Partition function of an Ising antiferromagnet on a 3×5 cylinder

Spins σ = ±1 on sites a to o have H = −ΣJσσ′ over 27 bonds.
J = −1: ab, af, ak, bc, bg, bl, cd, ch, cm, de, di, dn, ej, eo, fg, fk, gh, gl, hi, hm, ij, in, jo, kl, lm, mn, no
Bound ln Z at kT = 1.

Bounds are rounded outwards (lower ones down, upper ones up), and the gaps between them come from the printed numbers.

As a trial state, keep only the tree ab, bc, cd, de, ej, fg, fk, gh, gl, hi, hm, ij, mn, no. Correlations multiply along it, with t = tanh(1) = 0.7616, so the other bonds' J⟨σσ⟩ are: af via bcdejihg, t⁹; ak via bcdejihgf, −t¹⁰; bg via cdejih, t⁷; bl via cdejihg, −t⁸; ch via deji, t⁵; cm via dejih, −t⁶; di via ej, t³; dn via ejihm, −t⁶; eo via jihmn, −t⁶; in via hm, t³; jo via ihmn, t⁵; kl via fg, t³; lm via gh, t³. Gibbs–Bogoliubov adds (4t³ + 2t⁵ − 3t⁶ + t⁷ − t⁸ + t⁹ − t¹⁰)/T to 15 ln 2 + 14 ln cosh(1), so ln Z ≥ 18.220. Retuning the tree's correlations gives 19.005, with ej moving most, to −0.16.

If a random tree contains each bond with probability ρ, then H is the mean of tree models with couplings J/ρ, and convexity bounds ln Z from above. With the two trees
ab, af, bl, cd, cm, di, ej, eo, gh, gl, kl, lm, mn, no
ak, bc, bg, ch, de, dn, fg, fk, hi, hm, ij, in, jo, kl
equally likely, ln Z ≤ 15 ln 2 + 13 ln cosh(2) + ln cosh(1) ≤ 28.057. Over all 910,803 spanning trees, ρ is the effective resistance: 38/87 on ch, cm, hm; about 0.44 on bg, bl, di, dn, gl, in; about 0.53 on af, ak, ej, eo, fk, jo; 311/551 on bc, cd, gh, hi, lm, mn; 321/551 on ab, de, fg, ij, kl, no. The unrounded values give 28.013.

Any n sites can hold Σρ ≤ n − 1, and within that limit the best ρ evens out |J|/ρ. The densest part is the whole graph, with Σ|J| = 27 for 14 tree bonds. So ln Z ≤ 15 ln 2 + 14 ln cosh(27/14) ≤ 27.986, whatever the signs.

Splitting Z by the relative signs of some spins merges them into one, which feels the sum of their fields. Each line bounds one branch's ln Z with its own best ρ, after any constant ΣJσσ′/T among the merged spins.
c = h: field −b − d − g − i − 2m; −1 + 14 ln 2 + 13 ln cosh(2) ≤ 25.9291
c = −h: field −b − d + g + i; 1 + 14 ln 2 + 13 ln cosh(24/13) ≤ 26.0131
c = h = l: field −2b − d − 2g − i − k − 3m; −1 + 13 ln 2 + ln cosh(3) + 2 ln cosh(5/2) + 9 ln cosh(2) ≤ 25.8725
c = h = −l: field −d − i + k − m; −1 + 13 ln 2 + 7 ln cosh(13/7) + 4 ln cosh(3/2) + ln cosh(1) ≤ 20.1830
c = −h = l: field −2b − d + i − k − m; 1 + 13 ln 2 + ln cosh(2) + 7 ln cosh(13/7) + 4 ln cosh(7/4) ≤ 23.9989
c = −h = −l: field −d + 2g + i + k + m; 1 + 13 ln 2 + ln cosh(2) + 7 ln cosh(13/7) + 4 ln cosh(7/4) ≤ 23.9989
c = h = l = b: field −a − d − 3g − i − k − 3m; −3 + 12 ln 2 + 2 ln cosh(3) + 9 ln cosh(2) ≤ 21.862
c = h = l = −b: field a − d − g − i − k − 3m; 1 + 12 ln 2 + ln cosh(3) + 6 ln cosh(2) + 4 ln cosh(7/4) ≤ 23.924
c = h = −l = b: field −a − d − g − i + k − m; −1 + 12 ln 2 + 7 ln cosh(13/7) + 4 ln cosh(7/4) ≤ 19.981
c = h = −l = −b: field a − d + g − i + k − m; −1 + 12 ln 2 + 7 ln cosh(13/7) + 4 ln cosh(7/4) ≤ 19.981
c = −h = l = b: field −a − d − g + i − k − m; −1 + 12 ln 2 + 7 ln cosh(13/7) + 4 ln cosh(7/4) ≤ 19.981
c = −h = l = −b: field a − d + g + i − k − m; 3 + 12 ln 2 + 7 ln cosh(13/7) + 4 ln cosh(7/4) ≤ 23.981
c = −h = −l = b: field −a − d + g + i + k + m; 1 + 12 ln 2 + 7 ln cosh(13/7) + 4 ln cosh(7/4) ≤ 21.981
c = −h = −l = −b: field a − d + 3g + i + k + m; 1 + 12 ln 2 + ln cosh(3) + 3 ln cosh(2) + 7 ln cosh(13/7) ≤ 23.919
The table sums Z over these branches and those of further splits, giving each its own retuned tree for the lower bound. The spins are picked greedily for the upper bound, in an untimed search. Gaps are relative to ln Z − 15 ln 2, which by enumeration is 9.481.
spins merged | ln Z ≥ | ln Z ≤ | gap | time
ch | 19.079 | 26.666 | 80% | 0.1 s
chl | 19.565 | 26.143 | 69% | 0.3 s
chlb | 19.606 | 25.143 | 58% | 0.5 s
chlbn | 19.722 | 24.325 | 49% | 0.8 s
chlbnf | 19.770 | 23.253 | 37% | 1 s
chlbnfi | 19.810 | 22.562 | 29% | 2 s
chlbnfie | 19.860 | 21.602 | 18% | 2 s

Of five rings of 3 bonds, all are frustrated; of twelve rings of 4 bonds, none is frustrated. Enumeration gives the levels −17 (×6), −15 (×48), −13 (×192), −11 (×516), … and ln Z = 19.878. Bethe's choice ρ = 1 gives 22.109, which the bounds already show to be too high. At other temperatures, without branching, ln Z is bounded as follows.
T | tree ≥ | exact | reweighted ≤
4 | 10.85 | 11.18 | 11.97
2 | 12.40 | 13.32 | 16.10
1/2 | 35.46 | 35.94 | 54.70
1/4 | 69.38 | 69.79 | 108.70